The hyperfine ground state of a donor with 63 nuclei

A spin 1/2, S₁, has H = Σ A S₁·I (model values, MHz) with 1 × ²⁰⁹Bi (I = 9/2, A = 60), 2 × ²⁹Si (I = 1/2, A = 40), 4 × ²⁹Si (I = 1/2, A = 24), 4 × ²⁹Si (I = 1/2, A = 12), 4 × ²⁹Si (I = 1/2, A = 10), 24 × ²⁹Si (I = 1/2, A = 4) and 24 × ²⁹Si (I = 1/2, A = 2). Bound the lowest energy E₀.

Bounds are rounded outwards (lower ones down, upper ones up), term by term in the sums for δ. Errors come from the printed bounds.

E₀ is at least the sum of the minima of H's parts, and for spins a ≤ b a dot product lies between −a(b+1) and ab. Nucleus by nucleus, E₀ ≥ −60×(1/2)×(9/2 + 1) − 2×40×(1/2)×(1/2 + 1) − 4×24×(1/2)×(1/2 + 1) − 4×12×(1/2)×(1/2 + 1) − 4×10×(1/2)×(1/2 + 1) − 24×4×(1/2)×(1/2 + 1) − 24×2×(1/2)×(1/2 + 1) = −471.

Call the groups' total spins S₂ to S₈. A star of bonds has no sign problem, so by Perron–Frobenius the ground state has each at its largest size, K = 9/2 for S₂, 2×1/2 = 1 for S₃, 4×1/2 = 2 for S₄, 4×1/2 = 2 for S₅, 4×1/2 = 2 for S₆, 24×1/2 = 12 for S₇ and 24×1/2 = 12 for S₈. Lieb–Mattis gives its total spin, S = |9/2 + 1 + 2 + 2 + 2 + 12 + 12 − 1/2| = 35. The collinear state gives E₀ ≤ −(1/2)×(60×9/2 + 40×1 + 24×2 + 12×2 + 10×2 + 4×12 + 2×12) = −237, and group by group E₀ ≥ −60×(1/2)×(9/2 + 1) − 40×(1/2)×(1 + 1) − 24×(1/2)×(2 + 1) − 12×(1/2)×(2 + 1) − 10×(1/2)×(2 + 1) − 4×(1/2)×(12 + 1) − 2×(1/2)×(12 + 1) = −313.

Slice the couplings into nested layers, each with one coupling to a sum of spins S(…):
  20 S₁·S₂ ≥ −20×(1/2)×(9/2 + 1) = −55
  16 S₁·S(2,3) ≥ −16×(1/2)×(11/2 + 1) = −52
  12 S₁·S(2,3,4) ≥ −12×(1/2)×(15/2 + 1) = −51
  2 S₁·S(2,3,4,5) ≥ −2×(1/2)×(19/2 + 1) = −10.5
  6 S₁·S(2…6) ≥ −6×(1/2)×(23/2 + 1) = −37.5
  2 S₁·S(2…7) ≥ −2×(1/2)×(47/2 + 1) = −24.5
  2 S₁·S(2…8) ≥ −2×(1/2)×(71/2 + 1) = −36.5
So E₀ ≥ −267.

For spin 1/2 and A > 0 the ground state has every group up and the central spin down, mixed with single flip-flops. Its energy is −ΣAK/2 − δ, where the secular equation reads δ = Σ A²K/(2ΣAK + 2δ − A). Here 2ΣAK = 948 and A²K = 60²×9/2 = 16200, 40²×1 = 1600, 24²×2 = 1152, 12²×2 = 288, 10²×2 = 200, 4²×12 = 192, 2²×12 = 48. The right side falls with δ, so upper and lower bounds alternate, starting from half the largest A:
  δ ≤ 30 gives δ ≥ 16200/948 + 1600/968 + 1152/984 + 288/996 + 200/998 + 192/1004 + 48/1006 ≥ 17.08 + 1.65 + 1.17 + 0.28 + 0.2 + 0.19 + 0.04 = 20.61
  δ ≥ 20.61 gives δ ≤ 16200/929.22 + 1600/949.22 + 1152/965.22 + 288/977.22 + 200/979.22 + 192/985.22 + 48/987.22 ≤ 17.44 + 1.69 + 1.2 + 0.3 + 0.21 + 0.2 + 0.05 = 21.09
  δ ≤ 21.09 gives δ ≥ 16200/930.18 + 1600/950.18 + 1152/966.18 + 288/978.18 + 200/980.18 + 192/986.18 + 48/988.18 ≥ 17.415 + 1.683 + 1.192 + 0.294 + 0.204 + 0.194 + 0.048 = 21.03
  δ ≥ 21.03 gives δ ≤ 16200/930.06 + 1600/950.06 + 1152/966.06 + 288/978.06 + 200/980.06 + 192/986.06 + 48/988.06 ≤ 17.419 + 1.685 + 1.193 + 0.295 + 0.205 + 0.195 + 0.049 = 21.041
So E₀ ≥ −(948/4 + 21.041) = −258.041, and E₀ ≤ −258.03.

From above, couple spins of sizes a and b to c (a ⊗ b → c), step by step. In a coupled state Sᵢ acts as gᵢS(X) (projection theorem), with g = 1 at first. Joining X to Y adds the energy G times the product S(X)·S(Y), where G = Σ A gᵢgⱼ over the bonds between them:
  Align S(2,3,4) to 15/2: g = 2/15 for spin 1, 4/15 for spin 2 and 3/5 for spin 9/2.
  Align S(5,6,7,8) to 28: g = 1/14 for spin 2 and 3/7 for spin 12.
  S₁ with S(2,3,4), 1/2 ⊗ 15/2 → 7: product (56 − 0.75 − 63.75)/2 = −4.25, G = 60×(3/5) + 40×(2/15) + 24×(4/15) = 716/15, energy −3043/15; g scales by (0.75 − 4.25)/56 = −1/16 and 17/16.
  S(1,2,3,4) with S(5,6,7,8), 7 ⊗ 28 → 35: product (1260 − 56 − 812)/2 = 196, G = 12×(−1/16)×(1/14) + 10×(−1/16)×(1/14) + 4×(−1/16)×(3/7) + 2×(−1/16)×(3/7) = −29/112, energy −50.75.
So E₀ ≤ −3043/15 − 50.75 = −15217/60, with S = 35.

Diagonalizing 8 states certifies −258.0364 ≤ E₀ ≤ −258.0363 MHz. Measured from the upper end, and relative to the 21.0363 that it gains below the collinear state, the errors are 1012% for nuclei, 261% for groups, 43% for layers, 0.022% for δ's lower bound on E₀ and 21% for the coupled state. At total Sᶻ = 35, ⟨Sᶻ⟩ ≈ −0.457 for S₁, 4.464 for S₂, 0.997 for S₃, 1.998 for S₄, 1.999 for S₅, 2.000 for S₆, 12.000 for S₇ and 12.000 for S₈, which add up to it apart from rounding.